The spinless Salpeter equation for a particle of mass 1 in the Tietz potential

In the continuum in three dimensions (ħ = c = 1), H = √(p² + 1) + V(r), with V = −0.45/(r(1 + 0.005r)²). Bound the lowest level E for ℓ = 0, 1 and 3. Gaps are relative to the binding energy below 1.

Bounds are rounded outwards (lower ones down, upper ones up); those from the best φ have an extra margin of 10⁻⁸. Gaps and other percentages come from the printed numbers.

Two local substitutes for the root give lower bounds. One is Herbst's inequality, which in the sector ℓ is |p| ≥ C/r with C = 2Γ(ℓ/2 + 1)²/Γ(ℓ/2 + ½)². It's applied after √(p² + 1) ≥ s|p| + √(1 − s²) for any s in [0, 1]. The other uses that the square root is operator monotone: for any φ(r), 1 + p² ≥ M = 1 + φ′ + (2ℓ + 2)φ/r − φ², so H ≥ V + √M if M ≥ 0. From above, the root lies below each tangent (1 + p² + μ²)/(2μ), which gives a Schrödinger operator, and Ritz's method can take it exactly in momentum space. All bounds are proved in interval arithmetic. Brackets show the gap to the best bound on the other side.

For ℓ = 0, where the binding energy is about 0.124 (uncertified):
- With C = 2/π and s = 0.71, V + 0.71C/r ≥ 0, with its minimum at r → ∞, and the mass adds about 0.7042, so E ≥ 0.704 (140%).
- φ = 0.285/r + 0.5275 gives M = 0.203775/r² + 0.754325/r + 0.72174375 and E ≥ 0.849 (23%), tightest at r ≈ 0.41 and ∞.
- φ = 0.28206/r + 0.5243 + 0.074/(10 + r) gives M = 0.2025021564/r² + 0.752831884/r + 0.72510951 + 0.10625512/(r(10 + r)) − 0.0775964/(10 + r) − 0.079476/(10 + r)² and E ≥ 0.851 (21%), tightest at r ≈ 1.2 and ∞.
- φ = 0.282056/r + 0.5239 + 0.07143/(10 + r) + 0.000655r e^(−0.1r) gives M = 0.202500412864/r² + 0.7522617232/r + 0.72552879 + 0.00159550664e^(−0.1r) − 0.000751809r e^(−0.1r) − 0.000000429025r²e^(−0.2r) + 0.10256547984/(r(10 + r)) − 0.074844354/(10 + r) − 0.0000935733r e^(−0.1r)/(10 + r) − 0.0765322449/(10 + r)² and E ≥ 0.851 (21%), tightest at r ≈ 0.28 and 2.5.
- The best φ solves a Klein–Gordon problem: a validated node count shows 1 + p² ≥ max(0.851 − V, 0)², so E ≥ 0.851 (21%).
- The nonrelativistic tangent μ = 1 adds 1 to the level of p²/2 + V, at most −0.0968, so E ≤ 0.904 (43%).
- The tangent μ = 1.12 adds about 1.0064 to the level of p²/2.24 + V, at most −0.1089, so E ≤ 0.898 (38%).
- The radial function e^(−0.62r) has ⟨V⟩ ≈ −0.2746 and ⟨p²⟩ = 0.3844, so Jensen's inequality would put its kinetic term below 1.1767. Its momentum density, ∝ p²/(p² + 0.3844)⁴, gives about 1.1594, so E ≤ 0.885 (27%).
- Polynomials of 4, 6 and 8 terms times e^(−1.2r) give E ≤ 0.88053, 0.87781 and 0.87719 (1.1 s).
So 0.851 ≤ E ≤ 0.87719, a gap of 21%. The last Ritz step gained 2.4% of that.

For ℓ = 1, where the binding energy is about 0.0219 (uncertified):
- With C = π/2 and s = 0.29, V + 0.29C/r ≥ 0, with its minimum at r → ∞, and the mass adds about 0.95703, so E ≥ 0.9570 (96%).
- φ = 1.5/r gives M = 2.25/r² + 1 and E ≥ 0.9582 (91%), tightest at r ≈ 4.8.
- φ = 0.52/r + 0.206r/√(25 + r²) gives M = 1.2896/r² + 1 + 0.81576/√(25 + r²) − 0.042436r²/(25 + r²) − 0.206r²/(25 + r²)^(3/2) and E ≥ 0.97756 (2.4%), tightest at r ≈ 3.6 and 11.
- φ = 0.48/r + 0.2082r/√(25 + r²) − 1.18r e^(−2r) gives M = 1.2096/r² + 1 + 0.841128/√(25 + r²) − 0.04334724r²/(25 + r²) − 0.2082r²/(25 + r²)^(3/2) − 4.7672e^(−2r) + 2.36r e^(−2r) + 0.491352r²e^(−2r)/√(25 + r²) − 1.3924r²e^(−4r) and E ≥ 0.97782 (1.2%), tightest at r ≈ 4.2 and 12.
- The best φ gives E ≥ 0.978071 (0.10%).
- The nonrelativistic tangent μ = 1 adds 1 to the level of p²/2 + V, at most −0.0211582, so E ≤ 0.978842 (3.5%).
- The tangent μ = 1.026 adds about 1.0003294 to the level of p²/2.052 + V, at most −0.0218082, so E ≤ 0.978522 (2.1%).
- The radial function r e^(−0.24r) has ⟨V⟩ ≈ −0.0498247 and ⟨p²⟩ = 0.0576, so Jensen's inequality would put its kinetic term below 1.0283969. Its momentum density, ∝ p⁴/(p² + 0.0576)⁶, gives about 1.0279615, so E ≤ 0.978137 (0.30%).
- Polynomials of 4, 6 and 8 terms times r e^(−0.4r) give E ≤ 0.9781731, 0.9780958 and 0.9780928 (1.8 s).
So 0.978071 ≤ E ≤ 0.9780928, a gap of 0.10%. The last Ritz step gained 14% of that.

For ℓ = 3, where the binding energy is about 0.00293 (uncertified):
- With C = 9π/8 and s = 0.13, V + 0.13C/r ≥ 0, with its minimum at r → ∞, and the mass adds about 0.991514, so E ≥ 0.99151 (190%).
- φ = 3.5/r gives M = 12.25/r² + 1 and E ≥ 0.99541 (57%), tightest at r ≈ 28.
- φ = 1.1/r + 0.00432r e^(−0.02r) gives M = 6.49/r² + 1 + 0.029376e^(−0.02r) − 0.0000864r e^(−0.02r) − 0.0000186624r²e^(−0.04r) and E ≥ 0.996981 (3.2%), tightest at r ≈ 21 and 48.
- φ = 0.6/r + 0.00091r e^(−0.02r) + 0.07657r/√(100 + r²) gives M = 3.84/r² + 1 + 0.007098e^(−0.02r) − 0.0000182r e^(−0.02r) − 0.0000008281r²e^(−0.04r) + 0.597246/√(100 + r²) − 0.0001393574r²e^(−0.02r)/√(100 + r²) − 0.0058629649r²/(100 + r²) − 0.07657r²/(100 + r²)^(3/2) and E ≥ 0.997060 (0.47%), tightest at r ≈ 23 and 52.
- The best φ gives E ≥ 0.997073698 (0.0013%).
- The nonrelativistic tangent μ = 1 adds 1 to the level of p²/2 + V, at most −0.0029019310, so E ≤ 0.997098069 (0.83%).
- The tangent μ = 1.0055 adds about 1.0000150423 to the level of p²/2.011 + V, at most −0.0029319400, so E ≤ 0.997083103 (0.32%).
- The radial function r³ e^(−0.11r) has ⟨V⟩ ≈ −0.0089361073 and ⟨p²⟩ = 0.0121, so Jensen's inequality would put its kinetic term below 1.0060318087. Its momentum density, ∝ p⁸/(p² + 0.0121)¹⁰, gives about 1.0060216777, so E ≤ 0.997085571 (0.41%).
- Polynomials of 4, 6 and 8 terms times r³ e^(−0.12r) give E ≤ 0.9970738080, 0.9970737381 and 0.9970737364 (1.2 s).
So 0.997073698 ≤ E ≤ 0.9970737364, a gap of 0.0013%. The last Ritz step gained 4.4% of that.

The step from ℓ = 0 to ℓ = 1 is therefore between 0.100 and 0.128.